Delsarte–Yudin and Cohn–Woo three-point bounds for 32 particles on the sphere S¹¹ with the Riesz repulsion 1/r¹²

N = 32 classical particles lie on the unit sphere in ℝ¹², and r is the chord between two. The energy E sums 1/r¹² over all 496 pairs, and E₀ is its minimum.

Bounds are rounded outwards (lower ones down, upper ones up). The percentages that pairs and triples leave or close come from the printed bounds.

With t = x·y = 1 − r²/2, a pair has f(t) = 1/(2 − 2t)⁶. The zonal polynomials of S¹¹ are P₁ = t, P₂ = (12t² − 1)/11, P₃ = (14t³ − 3t)/11, P₄ = (224t⁴ − 84t² + 3)/143, … By the addition theorem, each structure factor S_k = 1 + (1/16) Σ_pairs P_k(t) is a sum of squares. For h = Σ c_k P_k,
E = 512 c₀ − 16 h(1) + Σ_pairs (f − h) + 16 Σ_(k≥1) c_k S_k,
so E₀ ≥ 512 c₀ − 16 h(1) if h ≤ f and c₁, c₂, … ≥ 0.

Where should h touch f? The uniform moments are ⟨t^j⟩ = 0, 1/12, 0, 1/56, … If S₁ to S_m vanished, a particle's 31 partners would have Σ t^j = 32⟨t^j⟩ − 1 = −1, 5/3, −1, −3/7, … up to j = m. Rule m, the Gauss or Radau quadrature for these sums, puts w partners at each root t of a polynomial. As f's derivatives are nonnegative, its Hermite interpolant there is an h ≤ f. Each has c_k ≥ 0, and proves E₀ ≥ 16 Σ w f. The last column is the rule's own 1 + Σ w P_(m+1)(t), which no real configuration can make negative. All entries are calculated from the unrounded t and w.
m | polynomial | t (w) | f(t) | lower bound | S_(m+1)
1 | 31t + 1 | −1/31 (31) | 0.01291 | 6.40 | −1.8
2 | (t + 1)(45t − 1) | −1 (1.65), 0.022 (29.35) | 0.0002441, 0.01788 | 8.40 | −0.83
3 | 57t² + 33t − 2 | −0.634 (3.94), 0.055 (27.06) | 0.0008201, 0.02198 | 9.57 | 1.7
At m = 4, the rule has a root outside (−1, 1). Rule 3 has S₅ = 1.2, S₆ = 0.75, S₇ = 0.99, S₈ = 1.0, S₉ = 1.0, and nothing negative up to k = 16, so by duality those degrees add nothing.

For an explicit h of degree 3, round the nodes to −0.65, −0.65, 0.05, 0.05 (doubled where h is tangent). Calculated unrounded and shown to 5 decimals, f's divided differences are
order 0: 0.00077, 0.00077, 0.02126, 0.02126
order 1: 0.00282, 0.02926, 0.13425
order 2: 0.03778, 0.14998
order 3: 0.16029
h = 0.00077 + 0.00282(t + 0.65) + 0.03778(t + 0.65)² + 0.16029(t + 0.65)²(t − 0.05)
= 0.01518 + 0.10923t + 0.23815t² + 0.16029t³
= 0.03502 + 0.14358 P₁ + 0.2183 P₂ + 0.12595 P₃.
Here f − h = (t + 0.65)²(t − 0.05)² f⁽⁴⁾(ξ)/24 ≥ 0, h(1) = 0.52285 and E₀ ≥ 9.5.

Could real particles follow rule 3? Call its shells A, B. The polynomials ℓ_a = Σ ℓ_ak P_k that are 1 on shell a and 0 on the others are 0.0802 − 1.4501 P₁, 0.9198 + 1.4501 P₁. Sums of their products would be uniform averages, so a pair in shell c, at t, would carry 32 Σ ℓ_ak ℓ_bk P_k(t)/n_k − ℓ_a(1)δ_bc − ℓ_b(1)δ_ac triangles with the other sides a and b, where n_k = 1, 12 counts harmonics. The table uses the unrounded t and ℓ.
ab on c | Gram determinant | count
AA on A | −0.717 | −0.611
AB on A | 0.237 | 3.548
BB on A | 0.588 | 23.515
AA on B | 0.237 | 0.516
AB on B | 0.588 | 3.421
BB on B | 0.991 | 22.642
The count is negative for AA on A. About one particle, each of its B partners would see others at azimuthal cosines −0.639 (×3.421), 0.052 (×22.642), so (from the unrounded values) their structure factors on S¹⁰ would start 0, 0, 0.14, 1.63, 1.21, 0.73.

For three distinct particles x, y, z let u = x·y, v = x·z, p = y·z − uv and q = (1 − u²)(1 − v²). The zonal polynomials of the azimuths about x become Q₀ = 1, Q₁ = p, Q₂ = (11p² − q)/10, Q₃ = (13p³ − 3pq)/10, Q₄ = (65p⁴ − 26p²q + q²)/40, Q₅ = (17p⁵ − 10p³q + pq²)/8, … Averaged over triples, M_k[i, j] = 30⟨u^i v^j Q_k⟩ + ⟨u^(i+j) (1 − u²)^k⟩ is positive semidefinite, by the same addition theorem, and the Gram determinant requires q ≥ p². A semidefinite program adds this up to total degree D, and interval arithmetic verifies its bound.
D | moments | nearest shells t (w) with w > 0.06, uncertified | lower bound | seconds
6 | 22 | −1 (0.2), −0.6 (3.7), −0.02 (7.7), 0.08 (19.4) | 9.813 | 0.2
8 | 40 | −0.67 (2.1), −0.38 (3.7), 0.07 (23.8), 0.21 (1.4) | 10.517 | 0.2
10 | 66 | −0.81 (0.3), −0.55 (3.7), −0.2 (3.2), 0.08 (22.6), 0.2 (1.2) | 10.602 | 0.6
12 | 101 | …, −0.59 (1.3), −0.5 (3.6), −0.02 (7.7), 0.09 (11.5), 0.13 (6.8) | 10.633 | 0.7
14 | 146 | …, −0.57 (1.4), −0.52 (3.4), −0.08 (1.1), 0.01 (11.8), 0.12 (13.2) | 10.637 | 12
16 | 203 | …, −0.53 (4.6), −0.34 (0.1), −0.01 (10.9), 0.07 (3.4), 0.12 (11.8) | no gain | 26

The best of 1000 numerical descents has, numerically, 32 inequivalent sites, with t from −0.667 to 0.161. Its verified energy gives 10.637 ≤ E₀ ≤ 10.812. Pairs alone leave 11% of the upper bound. Triples close 19.6% of that at D = 6, 76.2% at D = 8, 83.1% at D = 10, 85.6% at D = 12, 85.9% at D = 14 and 85.9% at D = 16, leaving 1.6%.

At D = 8 the gain over pairs (uncertified) falls to 31% without M₀, 23% without M₁ and 85% without M₂. It stays above 95% without any one of q ≥ p², M₃ and M₄. At D = 14, S₁ to S₅ are 0, 0.0066, 0.24, 1.4, 1.2 in the relaxed optimum (where 0 means under 10⁻⁴) and 0.00014, 0.0054, 0.33, 1.3, 1.3 in the trial. On the trial, the certificate's slack comes from penalized triangles (69%), M₂ (13%), M₁ (11%), M₀ (7%) and smaller terms (under 1%). No pair's slack can exceed the gap, so interval bounds on it show that a ground state has every r ≥ 0.87.